Consistent marginals for the spin-1 XXZ chain

Each site n ∈ ℤ has a spin Sₙ of length 1 (ħ = 1), and

H = Σₙ [−(SˣₙSˣₙ₊₁ + SʸₙSʸₙ₊₁) − 0.5 SᶻₙSᶻₙ₊₁].

Bound the ground-state energy per site, e, by requiring a cluster's density matrix to look translation invariant.

Gaps and percentages come from the printed, rounded numbers.

On S₁…S₅, sharing each term equally among its copies gives

K = −(1/4) (Sˣ₁Sˣ₂ + Sʸ₁Sʸ₂ + Sˣ₂Sˣ₃ + Sʸ₂Sʸ₃ + Sˣ₃Sˣ₄ + Sʸ₃Sʸ₄ + Sˣ₄Sˣ₅ + Sʸ₄Sʸ₅) − (1/8) (Sᶻ₁Sᶻ₂ + Sᶻ₂Sᶻ₃ + Sᶻ₃Sᶻ₄ + Sᶻ₄Sᶻ₅),

whose translates add up to H. The lowest sectors of K begin at −1.071795 for total Sᶻ = 0 (51 states), −1.050 for ±1 (45) and −0.983 for ±2 (30). So e ≥ −1.07180 (bounds are verified and rounded outwards). Averaged over translations, the true state has the same reduced density matrix (marginal) on S₁…S₄ and S₂…S₅, and minimizing ⟨K⟩ under that condition raises the bound to −1.06485. To see what matters, each row below requires one more operator to have the same mean on all its copies in the cluster. Each was picked for its gain and simplicity, from up to 13 tried at that step.

operator | copies' means in the previous optimal density matrix | e ≥ | part of the full gain so far
SˣₙSˣₙ₊₁ + SʸₙSʸₙ₊₁ | 1.20, 1.11, 1.11, 1.20 | −1.06628 | 79%
(Sᶻₙ)² | 0.413, 0.455, 0.466, 0.455, 0.413 | −1.06490 | 99%

The multipliers of these conditions add terms that cancel between translates. Rounded, they give the certificate

K′ = −0.18 (Sˣ₁Sˣ₂ + Sʸ₁Sʸ₂) − 0.32 (Sˣ₂Sˣ₃ + Sʸ₂Sʸ₃) − 0.32 (Sˣ₃Sˣ₄ + Sʸ₃Sʸ₄) − 0.18 (Sˣ₄Sˣ₅ + Sʸ₄Sʸ₅) − 0.12 Sᶻ₁Sᶻ₂ − 0.13 Sᶻ₂Sᶻ₃ − 0.13 Sᶻ₃Sᶻ₄ − 0.12 Sᶻ₄Sᶻ₅ − 0.02 (Sᶻ₁)² + 0.04 (Sᶻ₃)² − 0.02 (Sᶻ₅)².

The lowest sectors of K′ begin at −1.06499 for total Sᶻ = 0, −1.051 for ±1 and −1.005 for ±2. So e ≥ −1.06499. The last row's −1.06490 uses the multipliers before rounding, and the full −1.06485 uses all the conditions, in separate certificates.

Matrix-product states of bond dimension χ give e ≤ −1.036 (χ = 2) and −1.041 (χ = 4 to 32). The best product state found has −1.0000, so the correlation energy is about 0.0410. The table's three lower bounds impose no condition, equal means for the terms of H, and equal marginals. The gap from the third to −1.041 is given relative to the correlation energy.

cluster | states | no condition | terms of H | marginals | gap | time
S₁S₂ | 9 | −1.187 | −1.187 | −1.187 | 356% | 0.4 s
S₁S₂S₃ | 27 | −1.107 | −1.107 | −1.104 | 154% | 0.05 s
S₁…S₄ | 81 | −1.084 | −1.078 | −1.078 | 90% | 0.08 s
S₁…S₅ | 243 | −1.07180 | −1.066 | −1.06485 | 58% | 0.3 s

Hence −1.06485 ≤ e ≤ −1.041. The lower bound comes from the marginals on S₁…S₅, by a separate certificate that is not printed. On S₁…S₅, operators outside H close 5% of the gap left at −1.066.

uncertified mean | optimum on 5 spins | trial state
SˣₙSˣₙ₊₁ + SʸₙSʸₙ₊₁ | 1.140 | 1.102
SᶻₙSᶻₙ₊₁ | −0.149 | −0.120
(Sᶻₙ)² | 0.453 | 0.464

The optimum has entropy under 0.01 bits on S₁…S₅ but 1.45 on S₁…S₄, a drop that no translation-invariant state can have.

With coefficient g on O = SᶻₙSᶻₙ₊₁, equal marginals within S₁…S₅ and freshly optimized trial states with χ ≤ 16 give:

g | e ≥ | e ≤ | product state | gap | ⟨O⟩ at the optimum | in the trial state
−0.25 | −1.106 | −1.075 | −1.000 | 41% | −0.172 | −0.149
−0.5 | −1.06485 | −1.041 | −1.0000 | 58% | −0.149 | −0.120
−0.75 | −1.031 | −1.015 | −1.000 | 107% | −0.129 | −0.088
−1 | −1.000001 | −0.999999 | −1.000000 | too little correlation energy | 0.333 | 0.767
−1.5 | −1.500001 | −1.499999 | −1.500000 | too little correlation energy | 1.000 | 1.000